Freezing one spin at a time: a lower bound for a C₁₄H₁₄ dianion with one hexagon in the Hubbard model

The neutral parent is C₁₄H₁₄, with the SMILES C=CC(C=C)=C1C=CC(C=C)=CC1=C. Its 14 carbons, numbered in that order, have one π orbital each, and the 14 bonds are 1–2–3–4–5, 6–7–8–9–10–11, 12–13–14, 3–6, 6–13 and 9–12. The Hamiltonian is H = −t Σ hᵢⱼ + U Σ nᵢ↑nᵢ↓, where hᵢⱼ = Σσ (c†ᵢσ cⱼσ + h.c.) hops along a bond. Here t = 1 and U = 2, so energies are in units of t.

We bound E₀, the lowest energy of this finite lattice model with 16 π electrons, from below using only 14×14 matrices.

Bounds are rounded outwards (lower ones down, upper ones up), unless marked “about”. Gaps and percentages come from the printed numbers.

The Hückel levels are ±2.336, ±1.892, ±1.447, ±1.154, ±1, ±0.708 and ±0.191, so 16 free electrons close a shell below a gap of 0.517. Minimizing the one-body part and the interaction separately gives about −13.07. From above, the best determinant found, which breaks spin symmetry with |n↑ − n↓| up to 0.09, gives −7.824 and a matrix-product state of bond dimension 200 gives E₀ ≤ −8.779, a correlation energy of 0.955.

Every multiplet has a state with eight electrons of each spin. Write H = H↑ + H↓, where H↑ has the up spins' one-body terms and half of the interaction. The down electrons don't move in H↑ (a Falicov–Kimball model), so its minimum is found by freezing them on eight atoms, raising those by 1, and filling the lowest eight levels. H↓ has the same minimum. There are 3,003 patterns, in 1,839 symmetry classes, and all were bounded in interval arithmetic in 0.2 s. These are the lowest eight and the highest two. A bond is cut if just one of its ends holds a frozen electron.

frozen on | equivalent patterns | bonds cut | moving electrons there | energy ≥
{2, 4, 6, 7, 9, 10, 11, 13} | 1 | 10 | 3.34 | −4.8103
{2, 4, 6, 7, 8, 9, 10, 13} | 1 | 9 | 3.32 | −4.8090
{2, 4, 7, 8, 9, 10, 11, 13} | 1 | 9 | 3.36 | −4.7889
{2, 4, 6, 8, 9, 10, 12, 13} | 1 | 9 | 3.31 | −4.7882
{2, 4, 6, 7, 8, 9, 11, 13} | 1 | 10 | 3.35 | −4.7832
{2, 4, 6, 7, 9, 10, 12, 13} | 1 | 9 | 3.34 | −4.7814
{2, 4, 6, 7, 8, 10, 12, 13} | 1 | 10 | 3.34 | −4.7740
{2, 4, 7, 9, 10, 11, 12, 13} | 1 | 9 | 3.38 | −4.7734
{3, 6, 7, 8, 9, 12, 13, 14} | 1 | 3 | not unique | −4.0290
{1, 2, 3, 4, 5, 12, 13, 14} | 1 | 3 | not unique | −4.0247

With {2, 4, 6, 7, 9, 10, 11, 13} frozen, the filled levels are −1.749, −1.402, −0.885, −0.618, −0.527, −0.142, 0 and 0.513, and the next is 1.497. Before rounding, the filled levels add up to the table's first energy, so E₀ ≥ 2×(−4.8103) = −9.6206. That closes 80% of the distance from −13.07 to the upper bound and leaves 88% of the correlation energy.

Nothing yet makes the frozen and the moving electrons share one density, as the two spins do at Sᶻ = 0 in any multiplet. Adding Σ wᵢ(nᵢ↑ − nᵢ↓) to H↑ and subtracting it from H↓ leaves H unchanged, and keeps the halves mirror images. A moving electron now pays wᵢ and a frozen one −wᵢ. The table gives mean densities per spin and atom for the pattern above, each rounded on its own, and tuned values of w, with w₁ = 0.

equivalent atoms | frozen | moving | trial state | w
1, 5 | 0 | 0.80 | 0.59 | 0
2, 4 | 1 | 0.33 | 0.54 | −0.09
3 | 0 | 0.73 | 0.62 | −0.04
6 | 1 | 0.52 | 0.56 | −0.07
7 | 1 | 0.43 | 0.56 | −0.06
8 | 0 | 0.72 | 0.58 | −0.05
9 | 1 | 0.39 | 0.55 | −0.08
10 | 1 | 0.51 | 0.51 | −0.09
11 | 1 | 0.44 | 0.53 | −0.05
12 | 0 | 0.74 | 0.60 | −0.02
13 | 1 | 0.39 | 0.55 | −0.11
14 | 0 | 0.87 | 0.68 | 0.07

lowest patterns now | bonds cut | filled levels' sum ≥ | Σw over the pattern | energy ≥
{1, 3, 5, 6, 8, 10, 13, 14} | 10 | −4.8004 | −0.29 | −4.5104
{1, 3, 5, 6, 7, 8, 10, 12} | 10 | −4.8395 | −0.33 | −4.5095
{1, 3, 4, 6, 7, 8, 10, 12} | 9 | −4.9272 | −0.42 | −4.5072
{1, 3, 5, 6, 8, 10, 12, 13} | 11 | −4.8862 | −0.38 | −4.5062
{1, 2, 4, 6, 7, 8, 10, 12} | 10 | −4.9754 | −0.47 | −4.5054
{1, 2, 4, 5, 6, 8, 10, 12} | 11 | −4.9143 | −0.41 | −4.5043

So E₀ ≥ 2×(−4.5104) = −9.0208, and the gap shrinks by 71%, to 25% of the correlation energy. For other U and electron numbers N the same steps give:

U | N | a lowest pattern at w = 0 | bonds cut | E₀ ≥ | with tuned w | E₀ ≤ (determinant)
−4 | 16 | {1, 3, 5, 6, 8, 10, 12, 14} | 13 | −40.969 | −40.628 | −38.186
0.5 | 16 | {2, 4, 6, 7, 9, 10, 11, 13} | 10 | −15.053 | −14.842 | −14.752
4 | 16 | {2, 4, 6, 7, 8, 9, 10, 13} | 9 | −3.557 | −2.783 | −0.124
8 | 16 | {2, 3, 4, 6, 8, 9, 10, 12} | 7 | 6.456 | 7.233 | 10.487
16 | 16 | {2, 3, 4, 6, 8, 9, 10, 12} | 7 | 23.675 | 24.436 | 27.545
2 | 14 | {1, 3, 5, 7, 9, 11, 13} | 14 | −12.310 | −12.310 | −10.691
2 | 18 | {2, 3, 4, 6, 7, 8, 9, 12, 13} | 4 | −5.823 | −5.124 | −3.959